16 free fermions in a polyomino of 13 squares

· · · A B ·
· · · · C ·
D · · E F G
H I J K · ·
· L M · · ·

A to M are unit squares. Spinless fermions fill the lowest 16 levels λₙ of the continuum −∇² in their union, which has hard walls. Bound each level and the total energy. Which level is sin πx sin πy?

Bounds are rounded outwards (lower ones down, upper ones up). Gaps and percentages come from the printed bounds.

With area 13, the Li–Yau bound on the sum is 2π×16²/13 ≥ 123.7. Cutting the region into rectangles, and freeing each side that isn't entirely wall, lowers every level. A rectangle's levels are π² times the sum of (half-waves/length)² along x and y:

piece | size | hard on | levels/π²
AB | 2×1 | left, right, top | (1/2)² + (1/2)² = 1/2; 1 + (1/2)² = 5/4; too high: (1/2)² + (3/2)² = 5/2
C | 1×1 | left, right | 1 + 0 = 1; 1 + 1 = 2; too high: 2² + 0 = 4
DH | 1×2 | left, bottom, top | (1/2)² + (1/2)² = 1/2; (1/2)² + 1 = 5/4; too high: (1/2)² + (3/2)² = 5/2
E | 1×1 | left, top | (1/2)² + (1/2)² = 1/2; too high: (1/2)² + (3/2)² = 5/2
FG | 2×1 | right, bottom | (1/4)² + (1/2)² = 5/16; (3/4)² + (1/2)² = 13/16; (5/4)² + (1/2)² = 29/16; too high: (1/4)² + (3/2)² = 37/16
IJLM | 2×2 | bottom, top | 0 + (1/2)² = 1/4; (1/2)² + (1/2)² = 1/2; 0 + 1 = 1; (1/2)² + 1 = 5/4; 1 + (1/2)² = 5/4; 1 + 1 = 2; too high: 0 + (3/2)² = 9/4
K | 1×1 | right, bottom | (1/2)² + (1/2)² = 1/2; too high: (1/2)² + (3/2)² = 5/2

Hard partitions raise every level:

piece | size | levels/π²
A, G | 1×1 | 1 + 1 = 2; too high: 1 + 2² = 5
BCF | 1×3 | 1 + (1/3)² = 10/9; 1 + (2/3)² = 13/9; 1 + 1 = 2; 1 + (4/3)² = 25/9; too high: 1 + (5/3)² = 34/9
DH, EK | 1×2 | 1 + (1/2)² = 5/4; 1 + 1 = 2; too high: 1 + (3/2)² = 13/4
IJLM | 2×2 | (1/2)² + (1/2)² = 1/2; (1/2)² + 1 = 5/4; 1 + (1/2)² = 5/4; 1 + 1 = 2; (1/2)² + (3/2)² = 5/2; (3/2)² + (1/2)² = 5/2; too high: 1 + (3/2)² = 13/4

Crouzeix–Raviart levels μₙ on triangles of diameter at most h give 1/λₙ ≤ 1/μₙ + (0.1893h)² (Liu). This proves λ₁₈ ≥ 27.2, which lets the Lehmann–Goerisch method turn 17 piecewise polynomial Ritz functions into lower bounds. Level by level, there are four lower bounds and two upper ones:

n | ≥ cut | ≥ enclosing 6×5 box | ≥ Liu | ≥ Lehmann | ≤ Ritz | ≤ partitioned
1 | 2.46 | 0.66 | 4.42 | 4.4665 | 4.4666 | 4.94
2 | 3.08 | 1.49 | 7.35 | 7.5282 | 7.5284 | 10.97
3 | 4.93 | 1.85 | 8.51 | 8.6963 | 8.6965 | 12.34
4 | 4.93 | 2.67 | 9.25 | 9.4257 | 9.4259 | 12.34
5 | 4.93 | 2.86 | 9.68 | 9.8591 | 9.8593 | 12.34
6 | 4.93 | 3.82 | 11.30 | 11.4828 | 11.4829 | 12.34
7 | 4.93 | 4.04 | 12.07 | 12.2221 | 12.2222 | 14.26
8 | 8.01 | 4.64 | 13.94 | 14.1655 | 14.1656 | 19.74
9 | 9.86 | 4.78 | 14.14 | 14.3454 | 14.3456 | 19.74
10 | 9.86 | 5.96 | 16.42 | 16.6981 | 16.6982 | 19.74
11 | 12.33 | 6.02 | 16.58 | 16.8638 | 16.8640 | 19.74
12 | 12.33 | 6.59 | 18.50 | 18.8473 | 18.8475 | 19.74
13 | 12.33 | 7.24 | 19.35 | 19.7391 | 19.7393 | 19.74
14 | 12.33 | 7.41 | 21.00 | 21.4884 | 21.4889 | 24.68
15 | 17.88 | 7.93 | 23.84 | 24.3212 | 24.3304 | 24.68
16 | 19.73 | 8.43 | 24.24 | 24.8658 | 24.8673 | 27.42

Below, bracketing sums the cut and partitioned columns, and the finer Liu row and the last row sum theirs. The other rows are separate runs. Rows with a polynomial degree use Lehmann–Goerisch and Ritz, on meshes that are plain or graded towards the re-entrant corners. Liu's totals are compared with the last upper bound.

method | size | total ≥ | total ≤ | gap/upper | time
bracketing | 7 and 6 pieces | 144 | 275 | 48% | –
Liu, h = 0.50 | 286 edges | 183.8 | – | 22% | 70 ms
Liu, h = 0.13 | 4888 edges | 230.5 | – | 1.9% | 0.7 s
degree 2 | 79 functions | no bound, as Ritz value 17 is 30.39 | 261.8 | – | 5 ms
degree 3 | 196 functions | 223 | 238 | 6.3% | 30 ms
degree 3, graded | 1012 functions | 231.6 | 235.6 | 1.7% | 0.1 s
degree 5, graded | 5226 functions | 235.015 | 235.029 | 0.0060% | 0.5 s

The function sin πx sin πy vanishes on every grid line, so 2π² = 19.739… is an exact level. Only the enclosure of λ₁₃ contains it, so it is that level, and simple. It has 13 nodal domains, which is all that Courant's theorem allows.